Two-electron density-matrix bounds for quartet CoCH₃⁺, (9e, 7o)

The model geometry, chosen for the quartet, is C3v, with these bond lengths in Å: Co–C 1.91; each C–H 1.11. Angle: H1–C–H2 112°. H is the Coulomb Hamiltonian of 9 electrons in the 7 natural orbitals of a ⁴A″ CASSCF/cc-pVDZ solution, with 13 inner orbitals (10 a′, 3 a″) kept full. This finite model is defined by its integrals in double precision, and its lower bounds say nothing about the continuum.

Orbitals (Cs labels; main atomic weights):
1 (a′), 2 (a″): Co 3d
3 (a′): σ(Co–C); C 2p 59%, Co 4s 21%
4 (a′), 5 (a″): Co 3d
6 (a′): on Co; Co 3d 84%, Co 4s 11%
7 (a′): σ*(Co–C); Co 4s 59%, C 2p 24%

The determinant Φ with occupations |2221110⟩ and unpaired spins up lies at −1420.7465 hartree. E is H's lowest quartet eigenvalue, in millihartree (mEh) from there, and −E will be called the correlation energy. How closely does each positivity condition bound E, and what does it forbid?

Energy bounds are rounded outwards (lower ones down, upper ones up). The gaps and percentages that follow come from the printed numbers, and are rounded down where marked ≥.

⟨H⟩ is linear in the one- and two-electron density matrices (the moments), so its minimum under conditions that every state obeys is a lower bound, here certified in interval arithmetic. The minimizing moments are called the optimum. With annihilators a, occupations n = a†a and their total N, ⟨B†B⟩ ≥ 0 for any linear combination B of monomials aa (D), a†a† (Q) or a†a (G). For aaa (T1) or a†aa (T2), the three-electron terms cancel in ⟨B†B + BB†⟩ ≥ 0. With S_z = S = 3/2, the sum rules are ⟨X(N↑ − 6)⟩ = ⟨X(N↓ − 3)⟩ = ⟨XS₊⟩ = 0 for X = 1 or a†a. They fix 15 ↑↑, 18 ↑↓ and 3 ↓↓ electron pairs, and 0, 4 and 6 hole pairs. The 923 distinct moments fill blocks of these sizes.
operators | A′ | A″
D, Q, ΔS_z = 0 | 29 | 20
D, Q, ΔS_z = ±1 | 11 | 10
G, ΔS_z = 0 | 58 | 40
G, ΔS_z = ±1 | 29 | 20
T1, ΔS_z = ±1/2 | 75 | 72
T1, ΔS_z = ±3/2 | 15 | 20
T2, ΔS_z = ±1/2 | 260 | 230
T2, ΔS_z = ±3/2 | 75 | 72

H couples Φ by V = 55 mEh to a function with occupations |2211111⟩ that lies Δ = 315 above it, so those two alone reach about Δ/2 − √(V² + Δ²/4) = −9.3. Full CI (120 ⁴A″ functions) gives a state Ψ with the leading weights |2221110⟩ 0.916, |2211111⟩ 0.034, |2201112⟩ 0.028, |1122210⟩ 0.019, |2201121⟩ 0.00091, |1112211⟩ 0.00071 and occupations 1.979, 1.979, 1.906, 1.020, 1.020, 1.001, 0.094. Another quartet lies only about 4.4 mEh higher, so an optimum may resemble a mixture of states more than Ψ. Ψ proves E ≤ −32.4224 and is numerically exact, so a lower bound's gap to that is its own slack. Among cheaper upper bounds, CISD (63 functions) gives −32.15 and CISDT (110 functions) gives −32.263, with excitations counted by orbital occupations.

In the ladder, Pauli caps each spin orbital at one electron. An eigenvalue is the least value of a condition's mean square over B with coefficients of norm 1, and the last column has those below −10⁻⁵ of the next two conditions, at each optimum.
conditions | E ≥ | gap | gap over −E | seconds | eigenvalues
D | −3074 | 3041.5776 | 9381% | 0.8 | Q −3.5, G −12
D+Pauli | −1833 | 1800.5776 | 5553% | 0.8 | Q −1.0, G −5.7
DQ | −159.1 | 126.6776 | 391% | 0.7 | G −0.61, T1 −0.34
DG | −38.19 | 5.7676 | 18% | 1.3 | Q −0.023, T1 −0.036
DQG | −34.62 | 2.1976 | 6.8% | 1.5 | T1 −0.021, T2 −0.039
DQG+T1 | −32.5656 | 0.1432 | 0.44% | 2.9 | T2 −0.00083
DQG+T2 | −32.4307 | 0.0083 | 0.026% | 18 | T1 −0.00002
DQG+T1+T2 | −32.4298 | 0.0074 | 0.023% | 18 | –

D alone lets orbital 3 [σ(Co–C)] hold 3.75 electrons, and Pauli closes 41% of the D gap.

The D+Pauli optimum violates Q, for example on orbitals 3 [σ(Co–C)] and 7 [σ*(Co–C)]. For B = a†₃↑a†₇↑, B†B = (1−n₃↑)(1−n₇↑) = 1 − n₃↑ − n₇↑ + n₃↑n₇↑ has the rounded mean 0.000 in Ψ, but −0.945 in that optimum. In all, Q closes 93% of the D+Pauli gap. Imposing this inequality alone gives E ≥ −1774, or 3.5% of the gain from Q. All of Q on these 2 orbitals gives E ≥ −1303, or 32% of that gain.

The DQ optimum violates G, for example on orbitals 1, 2 [Co 3d]. For B = a†₂↓a₁↓, B†B = n₁↓(1−n₂↓) = n₁↓ − n₁↓n₂↓ has the mean 0.001 in Ψ, but −0.132 in that optimum. In all, G closes 98% of the DQ gap. Imposing this inequality alone gains next to nothing. All of G on these 2 orbitals gives E ≥ −158.7, or 0.3% of the gain from G.

Q closes 62% of the DG gap. Its eigenvalue −0.023 at that optimum belongs to B = 0.49 a†₃↑a†₃↓ + 0.38 a†₁↑a†₁↓ + 0.38 a†₂↑a†₂↓ + 0.36 a†₆↑a†₆↓ + 0.30 a†₃↓a†₆↑ + …

The DQG optimum violates T1, for example on orbitals 1 [Co 3d], 3 [σ(Co–C)] and 4, 5 [Co 3d]. Take B₁ = a₅↓a₃↓a₁↓ and B₂ = a₅↓a₄↓a₁↓ (braces are anticommutators).
rounded mean of | Ψ | DQG
{B₁†, B₁} = n₁↓n₃↓n₅↓ + (1−n₁↓)(1−n₃↓)(1−n₅↓) = 1 − n₁↓ − n₃↓ − n₅↓ + n₁↓n₃↓ + n₁↓n₅↓ + n₃↓n₅↓ | 0.000 | 0.014
{B₂†, B₂} = n₁↓n₄↓n₅↓ + (1−n₁↓)(1−n₄↓)(1−n₅↓) | 0.000 | −0.002
{B₁†, B₂} = [n₁↓n₅↓ − (1−n₁↓)(1−n₅↓)]a†₃↓a₄↓ = −(1 − n₁↓ − n₅↓)a†₃↓a₄↓ | 0.000 | 0.012
The last column's −0.002 for B₂ is already impossible, and the cross term makes it worse. For B = B₁ − B₂, ⟨B†B + BB†⟩ = 0.014 − 0.002 − 2×0.012 = −0.012, against 0.000 in Ψ. In all, T1 closes 93% of the DQG gap. Imposing this 2×2 block alone gives E ≥ −34.60, or 1.0% of the gain from T1. All of T1 on these 4 orbitals gives E ≥ −34.60, or 1.0% of that gain.

The DQG optimum violates T2, for example on orbitals 1 [Co 3d], 3 [σ(Co–C)] and 7 [σ*(Co–C)]. Take B₁ = a†₁↓a₇↓a₇↑ and B₂ = a†₁↓a₇↑a₃↓.
rounded mean of | Ψ | DQG
{B₁†, B₁} = (1−n₁↓)n₇↑n₇↓ + n₁↓(1−n₇↑)(1−n₇↓) = n₁↓ − n₁↓n₇↑ − n₁↓n₇↓ + n₇↑n₇↓ | 0.917 | 0.852
{B₂†, B₂} = (1−n₁↓)n₃↓n₇↑ + n₁↓(1−n₃↓)(1−n₇↑) | 0.010 | 0.005
{B₁†, B₂} = −[(1−n₁↓)n₇↑ − n₁↓(1−n₇↑)]a†₇↓a₃↓ = (n₁↓ − n₇↑)a†₇↓a₃↓ | −0.091 | −0.090
In the last column the cross term's size exceeds the Cauchy–Schwarz limit √(0.852×0.005) = 0.065. For B = B₁ + 7B₂, ⟨B†B + BB†⟩ = 0.852 + 49×0.005 − 14×0.090 = −0.163, against 0.133 in Ψ. In all, T2 closes 99.6% of the DQG gap. Imposing this 2×2 block alone gains next to nothing. All of T2 on these 3 orbitals gains next to nothing.

T2 closes 95% of the DQG+T1 gap. Its eigenvalue −0.00083 at that optimum belongs to B = 0.39 a†₁↓a₄↓a₂↓ − 0.23 a†₁↓a₆↓a₂↓ − 0.23 a†₂↓a₆↓a₁↓ − 0.23 a†₄↓a₅↓a₁↓ − 0.22 a†₄↑a₆↑a₂↓ + …

The optima's moments, here and above, are uncertified. In this selection, n with no arrow counts both spins, and S is an orbital's spin.
rounded mean of | Ψ | DQG+T1+T2 | DQG+T1 | DQG | DQ
n₁, n₂ | 1.979 | 1.978 | 1.976 | 1.899 | 1.558
n₃ | 1.906 | 1.906 | 1.905 | 1.893 | 1.213
n₄, n₅ | 1.020 | 1.021 | 1.022 | 1.091 | 1.361
n₆ | 1.001 | 1.001 | 1.003 | 1.021 | 1.184
n₇ | 0.094 | 0.094 | 0.094 | 0.106 | 0.766
a†₇↑a†₇↓a₃↓a₃↑ | −0.162 | −0.162 | −0.163 | −0.164 | −0.042
a†₇↑a†₇↓a₁↓a₁↑ | −0.005 | −0.005 | −0.005 | −0.007 | −0.003
S₄·S₅ | 0.245 | 0.244 | 0.244 | 0.214 | 0.107
S₄·S₆ | 0.242 | 0.242 | 0.241 | 0.223 | 0.059

So −32.4298 ≤ E ≤ −32.4224. CISD provably holds at least 32.15/34.62 ≥ 92.8% of the correlation energy by DQG, and 32.15/32.4298 ≥ 99.1% by DQG+T1+T2.